Inner projections for two anyons with statistics parameter 2/3 in a trap, with van der Waals repulsion

Two anyons in a plane gain the phase exp(iπα), α = 2/3, on exchange, and their wavefunction vanishes at contact. They have H = ½(p₁² + p₂² + r₁² + r₂²) + V in oscillator units, with V = 100/r⁶ at distance r. E is the lowest level with relative angular momentum −2 + α and an unexcited centre of mass.

Bounds are rounded outwards (lower ones down, upper ones up). Gaps come from the printed numbers.

Write the state as f(r) times the free r^(4/3) exp(−r²/4). On f, H = 10/3 + K + V, and means ⟨…⟩ have the weight r^(11/3) exp(−r²/2). Here Krᵏ = k rᵏ − k(k + 8/3) rᵏ⁻², so Kr = −(11/3)/r + r and Kr² = −28/3 + 2r². Its levels are 0, 2, 4, … ⟨Krᵏ⟩ = 0 and ⟨r⟩ = μ = √2 Γ(17/6)/Γ(7/3) ≈ 2.048363 give ⟨r⁻¹⟩ = (3/11)μ, ⟨r²⟩ = 14/3, ⟨r³⟩ = (17/3)μ, ⟨r⁴⟩ = 280/9, ⟨r⁵⟩ = (391/9)μ, ⟨r⁶⟩ = 7280/27, ⟨r⁷⟩ = (11339/27)μ, ⟨r⁸⟩ = 232960/81, ⟨r⁹⟩ = (396865/81)μ and ⟨r¹⁰⟩ = 8852480/243.

Schwarz's inequality gives V ≥ |g⟩⟨g|/⟨g²/V⟩ for any g. Choosing g = (K − ε)f makes this weaker repulsion solvable: it lifts as many of K's levels above ε as the quadratic form G = ⟨fg⟩ + ⟨g²/V⟩ has negative directions. Try f = 1, with Kf = 0 and 1/V = r⁶/100:
⟨r⁶f²⟩ = ⟨r⁶⟩ = 7280/27.
So G = (364/135)ε² − ε, negative from 0 to 0.371. Hence E − 10/3 ≥ 0.370.

At ε = 1.178, one level must be lifted:
f = 1 − 0.84r − 0.039r²
g = 3.08/r − 0.814 + 0.14952r − 0.032058r²
⟨fg⟩ ≈ ⟨3.08/r − 3.4012 + 0.71316r − 0.125909r² + 0.0210974r³ + 0.00125026r⁴⟩ ≈ −0.52356
⟨g²/V⟩ ≈ ⟨0.094864r⁴ − 0.0501424r⁵ + 0.0158364r⁶ − 0.00440896r⁷ + 0.000745467r⁸ − 0.0000958662r⁹ + 0.0000102772r¹⁰⟩ ≈ 0.52264.
G ≈ −0.00092 < 0, so E − 10/3 ≥ 1.178. Bazley's projection on 1, 2, 4, 8 and 16 of K's eigenfunctions gives 0.370, 0.915, 1.240, 1.251 and 1.2722.

Building f from the first n of 1, r, r², …, with Rayleigh–Ritz in r, r², r³, …, encloses E − 10/3. Gaps are relative to V's shift of this level, about 1.27.
n | lower | upper | gap | time
2 | 1.15 | 1.57 | 33% | 9 ms
3 | 1.17 | 1.40 | 18% | 10 ms
4 | 1.225 | 1.303 | 6.1% | 10 ms
6 | 1.267 | 1.291 | 1.9% | 20 ms
8 | 1.2693 | 1.2765 | 0.57% | 30 ms
12 | 1.27303 | 1.27401 | 0.077% | 60 ms
16 | 1.27353 | 1.27369 | 0.013% | 0.11 s
24 | 1.273613 | 1.273624 | 0.00087% | 0.25 s
So 4.606946 ≤ E ≤ 4.606958.